Spin conditions in density-matrix bounds: the cyclopentadienyl radical (C₅H₅) with C1–H1 at 2.2 Å, (7e, 7o)

The model geometry is planar C2v, with these bond lengths in Å: C1–C2, C1–C5 1.42; C2–C3, C4–C5 1.37; C3–C4 1.46; C1–H1 1.08; C2–H2, C5–H5 1.07; C3–H3, C4–H4 1.07. Angles: C5–C1–C2 109°, H2–C2–C1 125°, H3–C3–C2 127°. From there C1–H1 is set to 2.2 Å, the pieces moving rigidly. H is the Coulomb Hamiltonian of 7 electrons in the 7 natural orbitals of a ²B₁ CASSCF/6-31G solution, with 14 inner orbitals (8 a₁, 6 b₂) kept full. This finite model is defined by its integrals in double precision, and its lower bounds say nothing about the continuum.

Orbitals (C2v labels; main atomic weights):
1 (b₁): π(C–C); C3/C4 2p 42%, C2/C5 2p 41%
2 (a₂): π(C2–C3, C4–C5); C2/C5 2p 65%, C3/C4 2p 34%
3 (a₁): σ(C1–H1); H1 1s 50%, C1 2p 37%
4 (b₁): π(C3–C4); C1 2p 55%, C3/C4 2p 42%
5 (a₁): σ*(C1–H1); H1 1s 50%, C1 2p 35%
6 (b₁): π*(C–C); C2/C5 2p 55%, C1 2p 27%
7 (a₂): π*(C–C); C3/C4 2p 65%, C2/C5 2p 34%

The determinant Φ with occupations |2221000⟩ and unpaired spins up lies at −191.8956 hartree. E is H's lowest doublet eigenvalue, in millihartree (mEh) from there, and −E will be called the correlation energy. How much does each way of imposing the spin tighten the lower bound, and can the bounds order the doublet and the quartet of this H?

Energy bounds are rounded outwards (lower ones down, upper ones up). The gaps and percentages that follow come from the printed numbers.

⟨H⟩ is linear in the one- and two-electron density matrices (the moments), so its minimum under conditions that every state obeys is a lower bound, here certified in interval arithmetic. The minimizing moments are called the optimum. With annihilators a, occupations n = a†a and their total N, ⟨B†B⟩ ≥ 0 for any linear combination B of monomials aa (D), a†a† (Q) or a†a (G). For aaa (T1) or a†aa (T2), the three-electron terms cancel in ⟨B†B + BB†⟩ ≥ 0. T2′ is ⟨B†B + CC†⟩ ≥ 0, where C is of type a†aa and B adds single annihilators to it.

Full CI (208 ²B₁ functions) gives a state Ψ with the leading weights |2221000⟩ 0.705, |2201200⟩ 0.132, |2211100⟩ 0.047, |1221010⟩ 0.016, |1121011⟩ 0.015, |2121001⟩ 0.014 and occupations 1.927, 1.884, 1.644, 1.015, 0.356, 0.087, 0.087. Ψ proves E ≤ −154.097 and is numerically exact, so a lower bound's gap to that is its own slack. The lowest quartet (⁴B₁, led by |2211100⟩ 0.885, |1211110⟩ 0.021) is at most −103.859 and the lowest sextet (⁶A₂, led by |2111110⟩ 0.764, |1211101⟩ 0.129) is at most 95.0.

With only ⟨X(N − 7)⟩ = 0, for X = 1 or a†a, every spin is admitted. ⟨X(S_z − 1/2)⟩ = 0 admits every S ≥ 1/2. ⟨S²⟩ = 3/4 can also be put on spin-averaged moments. One can also fix ⟨S²⟩ together with any S_z of the doublet. In the top component, S_z = 1/2, which is Ψ's and has 4 ↑ and 3 ↓ electrons, ⟨S₋S₊⟩ = 3/4 − 1/2×3/2 = 0, so ⟨XS₊⟩ = 0 as well.

Lower bounds on E, with gaps over the correlation energy:
imposed | moments | DQG | DQG+T1 | DQG+T1+T2′ | seconds | ⟨S²⟩ at DQG
no spin | 209 | −179.3 (16%) | −165.01 (7.1%) | −155.709 (1.0%) | 0.09/0.2/0.8 | 0.60
S², averaged | 209 | −178.9 (16%) | −164.64 (6.8%) | −155.689 (1.0%) | 0.1/0.3/1.0 | 0.75
S_z = 1/2 alone | 503 | −169.11 (9.7%) | −159.23 (3.3%) | −154.677 (0.38%) | 0.2/0.5/4.3 | 0.80
S², S_z = 1/2, S₊ | 503 | −168.37 (9.3%) | −158.81 (3.1%) | −154.658 (0.36%) | 0.3/0.6/3.2 | 0.75

The top component closes 42% of the averaged DQG gap.

With S_z = 1/2 alone, the DQG optimum breaks ⟨XS₊⟩ = 0 for X = a†₄↓a₄↑.
term of XS₊ | Ψ | that optimum
a†₁↑a†₄↓a₄↑a₁↓ | −0.006 | −0.011
a†₂↑a†₄↓a₄↑a₂↓ | −0.007 | −0.005
a†₃↑a†₄↓a₄↑a₃↓ | −0.016 | −0.010
n₄↓ − n₄↑n₄↓ | 0.058 | 0.088
a†₄↓a†₅↑a₅↓a₄↑ | −0.016 | −0.012
a†₄↓a†₆↑a₆↓a₄↑ | −0.008 | −0.009
a†₄↓a†₇↑a₇↓a₄↑ | −0.005 | −0.006
sum | 0.000 | 0.035

Even in the top component, the DQG optimum violates T1, for example on orbitals 1 [π(C–C)], 2 [π(C2–C3, C4–C5)], 4 [π(C3–C4)] and 6, 7 [π*(C–C)]. Take B₁ = a₆↑a₄↑a₁↓ and B₂ = a₇↑a₄↑a₂↓ (braces are anticommutators).
rounded mean of | Ψ | DQG
{B₁†, B₁} = n₁↓n₄↑n₆↑ + (1−n₁↓)(1−n₄↑)(1−n₆↑) = 1 − n₁↓ − n₄↑ − n₆↑ + n₁↓n₄↑ + n₁↓n₆↑ + n₄↑n₆↑ | 0.028 | 0.022
{B₂†, B₂} = n₂↓n₄↑n₇↑ + (1−n₂↓)(1−n₄↑)(1−n₇↑) | 0.022 | 0.003
{B₁†, B₂} = [n₄↑ + (1−n₄↑)]a†₁↓a†₆↑a₇↑a₂↓ = a†₁↓a†₆↑a₇↑a₂↓ | 0.020 | 0.020
In the last column the cross term's size exceeds the Cauchy–Schwarz limit √(0.022×0.003) = 0.008. For B = B₁ − B₂, ⟨B†B + BB†⟩ = 0.022 + 0.003 − 2×0.020 = −0.015, against 0.010 in Ψ. Alone, this 2×2 block gives E ≥ −168.22, closing 1.1% of the gap.

There too, the DQG optimum violates T2, for example on orbitals 2 [π(C2–C3, C4–C5)], 3 [σ(C1–H1)] and 5 [σ*(C1–H1)]. For B = a†₂↓a₅↑a₃↑, {B†, B} = (1−n₂↓)n₃↑n₅↑ + n₂↓(1−n₃↑)(1−n₅↑) = n₂↓ − n₂↓n₃↑ − n₂↓n₅↑ + n₃↑n₅↑ has the mean 0.002 in Ψ, but −0.007 in that optimum. Alone, this inequality gives E ≥ −168.34, closing 0.2% of the gap.

With averaged moments, the DQG optimum violates T1, for example on orbitals 3 [σ(C1–H1)], 5 [σ*(C1–H1)] and 7 [π*(C–C)]. Take B₁ = a₇↑a₅↓a₅↑ and B₂ = a₇↑a₃↓a₃↑.
rounded mean of | averaged Ψ | DQG
{B₁†, B₁} = n₅↑n₅↓n₇↑ + (1−n₅↑)(1−n₅↓)(1−n₇↑) = 1 − n₅↑ − n₅↓ − n₇↑ + n₅↑n₅↓ + n₅↑n₇↑ + n₅↓n₇↑ | 0.766 | 0.834
{B₂†, B₂} = n₃↑n₃↓n₇↑ + (1−n₃↑)(1−n₃↓)(1−n₇↑) | 0.177 | 0.121
{B₁†, B₂} = [n₇↑ + (1−n₇↑)]a†₅↑a†₅↓a₃↓a₃↑ = a†₅↑a†₅↓a₃↓a₃↑ | −0.344 | −0.361
In the last column the cross term's size exceeds the Cauchy–Schwarz limit √(0.834×0.121) = 0.318. For B = B₁ + 2B₂, ⟨B†B + BB†⟩ = 0.834 + 4×0.121 − 4×0.361 = −0.126, against 0.098 in the averaged Ψ.

The quartet is bounded with averaged moments and ⟨S²⟩ = 15/4. With the top component's bounds and the two trial energies, that encloses its height above the doublet.
conditions | quartet ≥ | at least | at most
DQG | −129.8 | −129.8 − (−154.097) = 24.297 | −103.859 − (−168.37) = 64.511
DQG+T1 | −111.39 | −111.39 − (−154.097) = 42.707 | −103.859 − (−158.81) = 54.951
DQG+T1+T2′ | −106.39 | −106.39 − (−154.097) = 47.707 | −103.859 − (−154.658) = 50.799
DQG proves that the doublet is the lower of the two in these orbitals, and the last rung pins the splitting to a width of 3.092, or 6.2% of the trial energies' difference.